Particular solutions in a notched pentagon

The vertices are A(0, 0), B(3, 0), C(3, 1), D(5, 1) and E(0, 4), anticlockwise. Enclose the lowest eigenvalues of the continuum −∇² with hard walls.

Bounds are rounded outwards (lower ones down, upper ones up), and the relative error ε is rounded up.

In polar coordinates about a corner, with θ = 0 on the next side and continuous across the polygon, write [ν] = J_ν(1.46r) sin νθ. If ν is a multiple of 180°/angle, this vanishes on both adjacent sides. The sum u of the terms below solves −∇²u = 1.46²u exactly, and is fitted to be small on the walls. Every fit starts from an accurate finite-element estimate of the level.

corner | angle | terms | r, θ at (1.4, 1.4) | value there
A | 90° | 0.71[2] − 0.37[4] + 0.53[6] | 1.980, 45.0° | 0.33785
B | 90° | −0.18[2] − 1.13[4] | 2.126, 48.8° | −0.04327
C | 270° | 0.81[2/3] − 0.3[4/3] − 0.85[2] + 0.7[8/3] + 0.27[10/3] + 0.61[4] − 0.8[14/3] + 1.06[16/3] | 1.649, 166.0° | 0.73159
D | 30.96° | −0.43[5.813] | 3.622, 24.6° | −0.04776
E | 59.04° | 0.04[3.049] | 2.953, 28.3° | 0.01725

side | u at its midpoint, corner by corner | proved bound on its size along the side
AB | −0.0828 + 0.0809 + 0.0022 = 0.0003 | 0.019
BC | 0.0123 + 0.0064 − 0.0028 = 0.0159 | 0.017
CD | −0.0607 + 0.0661 − 0.0027 = 0.0027 | 0.017
DE | −0.085 − 0.221 + 0.326 = 0.020 | 0.034
EA | 0.328 − 0.169 − 0.140 = 0.019 | 0.030

On the disc of radius 1.4 about (1.4, 1.4), the angular mean of u is 0.9957 J₀(1.46r), whose square integrates to 0.9957²π×1.4²(J₀² + J₁²), with J₀ = 0.1986 and J₁ = 0.5735 at the rim. So ‖u‖ ≥ 1.49. Then ε = (wall maximum)√area/‖u‖ ≤ 0.034√10.5/1.49 ≤ 0.074, and Moler–Payne puts a level between 1.46²/(1 ± ε), in [1.98, 2.31]. It is λ₁, since finite elements prove λ₂ ≥ 4.77. Longer sums, with the wavenumber refitted, give:

terms | relative error ε | lower | upper | time
16 | 0.074 | 1.99 | 2.31 | 0.2 s
24 | 0.0046 | 2.142 | 2.163 | 0.3 s
32 | 0.00083 | 2.1507 | 2.1543 | 0.4 s
40 | 0.00027 | 2.1519 | 2.1531 | 0.5 s
48 | 8.7×10⁻⁵ | 2.15230 | 2.15269 | 0.7 s

With one corner left out and all 32 terms placed at the others, ε is 0.33 without C (ν = 2/3), 0.0011 without B (ν = 2), 0.00066 without E (ν = 3.049), 0.00061 without D (ν = 5.813) and 0.00044 without A (ν = 2).

Higher levels are enclosed in the same way, and numbered by finite-element bounds on their neighbours.

level | the one before ≤ | the next ≥ | ε, 48 terms | enclosure
2 | 2.16 | 5.57 | 0.00020 | 4.8347 to 4.8367
3 | 4.84 | 8.25 | 0.00019 | 5.6401 to 5.6423
4 | 5.65 | 9.26 | 0.00030 | 8.4047 to 8.4098